Casimir inequalities for the spin-½ Heisenberg J₁–J₃ chain

Each site n ∈ ℤ has a spin Sₙ of length ½ (ħ = 1), and

H = Σₙ [2 Sₙ·Sₙ₊₁ − Sₙ·Sₙ₊₃].

Bound the ground-state energy per site, e, in exact rationals by adding angular momenta.

Bounds and percentage ranges are rounded outwards (lower ends down, upper ends up), but a fraction's decimal after ≈ is rounded to the nearest. The gap and percentages come from the printed bounds.

Averaged over n, let x = ⟨Sₙ·Sₙ₊₁⟩ and y = ⟨Sₙ·Sₙ₊₃⟩, so that e = 2x − y. A block here is two groups of spins, with one coupling inside each and one between them. The pairs in a group of total length A add up to [A(A + 1) − Σs(s + 1)]/2, and groups of lengths A ≥ B have a scalar product in [−B(A + 1), AB]. A block's lowest level is a linear inequality on the means, and a linear program combines these.

Single bonds give x ≥ −3/4 and y ≤ 1/4, so e ≥ −3/2 − 1/4 = −7/4 = −1.75.

Blocks of three spins:
- S₂·(S₁ + S₃) ≥ −½×(1 + 1), so x ≥ −1/2 (the last optimum had −3/4).
Then e = 2x − y ≥ −1 − 1/4 = −5/4 = −1.25. An optimal point is x = −1/2, y = 1/4. Such blocks of four, five or six gain nothing in x and y alone.

Bring in the uncoupled p = ⟨Sₙ·Sₙ₊₂⟩, which must cancel in the end:
- With S₁ + S₂ of length 0 or 1, −2 S₄·(S₁ + S₂) + S₁·S₂ is at least 0 − 3/4 = −3/4 or −1 + 1/4 = −3/4, so x − 2y − 2p ≥ −3/4.
- (S₁ + S₂ + S₃)² ≥ 3/4 (spin ½ or more) puts its three pairs' sum at or above (3/4 − 3×3/4)/2, so 2x + p ≥ −3/4.
Then e = (2/5)(x − 2y − 2p) + (4/5)(2x + p) − (1/5)y ≥ −3/10 − 3/5 − 1/20 = −19/20 = −0.95. An optimal point is x = −7/20, y = 1/4, p = −1/20.

All two-group blocks of up to six among seven consecutive spins, with 6 unknowns, give e ≥ −0.9487 from 6 inequalities, a separate certificate that is not printed. The uncoupled p was picked with hindsight, by trying subsets of the means in this program's certificate.

From above, take products of blocks in which two groups at full length are coupled to their least total spin. The projection theorem gives the moments, and a bond between blocks has their product. Periods of 1, 2, 3, 4 and 6 sites were searched.
- Single spins, repeated every three sites: point S₁, S₃ up and S₂ down. Then x = (−2×1/4 + 1/4)/3 = −1/12 and y = 1/4, so e ≤ −5/12 ≈ −0.4167.
- Pairs, repeated every two sites: couple S₁ with S₂ to a singlet, so that ⟨S₁·S₂⟩ = −3/4. Then x = (−3/4 + 0)/2 = −3/8 and y = 0, so e ≤ −3/4 = −0.75.
- Up to four spins: nothing lower was found.

Numerically, weighted clusters of 13 spins certify e ≥ −0.8098 (3 s), and a matrix-product state of bond dimension 32 certifies e ≤ −0.7998 (1 s). The gap between the rational bounds −0.9487 (from all two-group blocks) and −3/4 is 0.199, about 25% of |e| ≈ 0.7998. By the numerical bounds, the rational lower bound's own error is 69 to 75% of that gap.

The matrix-product state has x = −0.373, y = 0.053 and p = 0.045 (uncertified). Its excess over −19/20 is the sum of each inequality's slack times its multiplier:

inequality | slack | multiplier | product
x − 2y − 2p ≥ −3/4 | 0.181 | 2/5 | 0.072
2x + p ≥ −3/4 | 0.049 | 4/5 | 0.039
y ≤ 1/4 | 0.197 | 1/5 | 0.039

These products, from the rounded means, add up to 0.150.